The 5dπ level of ClC²²⁺ at R = 0.8 bohr

An electron in ℝ³ has H = −½Δ − 17/r_A − 6/r_B in atomic units, with A and B fixed 0.8 apart. In ξ = (r_A+r_B)/0.8 and η = (r_B−r_A)/0.8, 5dπ has axial angular momentum m = 1, 2 nodes in ξ and one node in η. We enclose the 5dπ eigenvalue E.

Bounds are rounded outwards (lower ones down, upper ones up). Gaps and percentages come from the printed numbers, unless stated otherwise.

At R = 0 the level is the 5d state of charge 23, at −529/50. 4pπ and 5dπ never cross, so at large R they end at −289/32 (n = 4 on A) and −289/50 (n = 5 on A), 5dπ with parabolic numbers n₁ = 2, n₂ = 1.

With E = −(25/8)p², 2r_Ar_B(H−E) splits into
X = −∂(ξ²−1)∂ + 1/(ξ²−1) + p²(ξ²−1) − 18.4ξ on ξ > 1 and Y = −∂(1−η²)∂ + 1/(1−η²) + p²(1−η²) − 8.8η on |η| < 1.
Let α be X's third eigenvalue, and β Y's second. Both grow with p, and they cancel at the p of 5dπ. So any p and λ with α ≥ λ ≥ −β prove E ≥ −(25/8)p², and the reverse inequalities prove the reverse.

For a lower bound take p = 1.77 and λ = −8.1, and put ν = 18.4/2p = 920/177 and x = 3.54(ξ−1). Expand in Laguerre functions, f = √x e^(−x/2) Σ cₖLₖ⁽¹⁾(x), whose squared norms go as the binomials C(k+1,1). X is the diagonal 7.08(k+1) − ν(ν−1) − 18.4, plus D†D with D = x d/dx + x/2 − 743/177, minus 1.77/(x+7.08). D†D is a sum of squares that link neighbouring k. The last term is −1/4 plus more squares, since f²x/(x+7.08) is the minimum of (f−d)² + xd²/7.08 over a second series d with coefficients dₖ. Dropping the squares that reach k ≥ 4 can only lower X + 8.1. It leaves a diagonal tail ≥ 3.03 and this form, exact in the proof and rounded here:
−25.29c₀² − 36.42c₁² − 33.39c₂² − 16.20c₃² + (3.698c₀ + 2c₁)² + 2(2.698c₁ + 3c₂)² + 3(1.698c₂ + 4c₃)² + 0.25(c₀ − d₀)² + 0.5(c₁ − d₁)² + 0.75(c₂ − d₂)² + (c₃ − d₃)² + 0.07062(d₀ − d₁)² + 0.2119(d₁ − d₂)² + 0.4237(d₂ − d₃)².
Gaussian elimination, here and below on the exact form, gives the pivots 0.321 (d₀), −11.6 (c₀), 0.767 (d₁), −13.0 (c₁), 1.33 (d₂), 13.5 (c₂), 1.28 (d₃), 1.83 (c₃). Each negative one counts an eigenvalue under λ, and with 2 negative pivots, α ≥ −8.1.

On series Σ (2l+1)uₗPₗ⁽¹⁾(η) of associated Legendre functions, Y − 8.1 has the form Σ C(l+1,2)[(2l+1)(l²+l−16.9)uₗ² + 8.8(l+2)(uₗ−uₗ₊₁)² + 3.1329(l+2)(l+3)(uₗ−uₗ₊₂)²/(2l+3)]. Dropping the squares that reach l ≥ 6 leaves a tail ≥ 25.1 and this symmetric 5×5 band matrix:
l | diagonal | to l+1 | to l+2 | pivot
1 | −10.78 | −26.4 | −7.519 | −10.8
2 | −4.647 | −105.6 | −26.85 | 60.0
3 | 234.0 | −264 | −62.66 | 113
4 | 1098 | −528 | – | 270
5 | 2752 | – | – | 918
With one negative pivot, β ≥ 8.1 and E ≥ −(25/8)(1.77)² ≥ −9.80.

For an upper bound keep every square, but set the coefficients with k ≥ 4 or l ≥ 6 to zero, which can only raise α and β. At p = 1.75, λ = −8.3 and ν = 184/35, X + 8.3 gives
−25.73c₀² − 37.46c₁² − 35.19c₂² − 18.92c₃² + (3.757c₀ + 2c₁)² + 2(2.757c₁ + 3c₂)² + 3(1.757c₂ + 4c₃)² + 4(0.7571c₃)² + 0.25(c₀ − d₀)² + 0.5(c₁ − d₁)² + 0.75(c₂ − d₂)² + (c₃ − d₃)² + 0.07143(d₀ − d₁)² + 0.2143(d₁ − d₂)² + 0.4286(d₂ − d₃)² + 0.7143d₃²,
with pivots 0.321 (d₀), −11.6 (c₀), 0.770 (d₁), −13.2 (c₁), 1.33 (d₂), 12.8 (c₂), 2.00 (d₃), −2.42 (c₃), so α < −8.3. Y − 8.3 gives Σ C(l+1,2)[(2l+1)(l²+l−17.1)uₗ² + 8.8(l+2)(uₗ−uₗ₊₁)² + 3.0625(l+2)(l+3)(uₗ−uₗ₊₂)²/(2l+3)]:
l | diagonal | to l+1 | to l+2 | pivot
1 | −11.55 | −26.4 | −7.35 | −11.6
2 | −8.25 | −105.6 | −26.25 | 52.1
3 | 224 | −264 | −61.25 | 77.3
4 | 1196 | −528 | – | −50.2
5 | 3840 | – | – | 15694
With 2 negative pivots, β < 8.3 and E < −9.57.

Keeping N Laguerre and L Legendre terms, and tuning p, gives these bounds on E. The spreads are the distances between the two bounds on α, and on β, at the true p.
N | L | α spread | β spread | lower | upper | gap/(−E) | time
0 | 0 | – | – | −20.6 | none | – | 7 ms
4 | 3 | 0.1 | 3 | −10.7 | −9.4 | 13% | 9 ms
4 | 5 | 0.1 | 0.1 | −9.730 | −9.648 | 0.85% | 9 ms
5 | 7 | 0.0003 | 0.0002 | −9.68639 | −9.68619 | 0.0021% | 10 ms
6 | 9 | 9×10⁻⁶ | 9×10⁻⁸ | −9.6862806 | −9.6862769 | 3.8×10⁻⁵% | 9 ms
8 | 9 | 4×10⁻⁸ | 9×10⁻⁸ | −9.686279304 | −9.686279253 | 5.3×10⁻⁷% | 9 ms
The first row, with no squares, solves 12p + 9.2/p − 84.64/p² = 21.45. With long cuts but one whole group of squares omitted, the bound is −14.0 without 8.8(1−η) (45% too low), −13.4 without D†D (38% too low), −10.67 without p²(1−η²) (10% too low) and −9.718 without the differences of the dₖ (0.33% too low).

Uncertified, the eigenfunctions of X and Y for 5dπ have ⟨ξ⟩ = 2.488, ⟨ξ²⟩ = 8.467, ⟨η⟩ = 0.069 and ⟨η²⟩ = 0.274. So ⟨1/r_A⟩ = (5/2)(2.488 + 0.069)/(8.467 − 0.274) = 0.780, ⟨1/r_B⟩ = (5/2)(2.488 − 0.069)/(8.467 − 0.274) = 0.738. Their unrounded values give ⟨−½Δ⟩ = 8.01 and, by the virial theorem, dE/dR = 2.1.

Going through the components of 5d, cuts that reach a gap of 0.01% before rounding give:
level | ξ, η nodes | p | N | L | E
5dσ | 2, 2 | 1.9 | 5 | 8 | [−11.040, −11.039]
5dπ | 2, 1 | 1.8 | 5 | 7 | [−9.6864, −9.6861]
5dδ | 2, 0 | 1.7 | 5 | 6 | [−9.0376, −9.0374]
This proves 5dσ < 5dπ < 5dδ.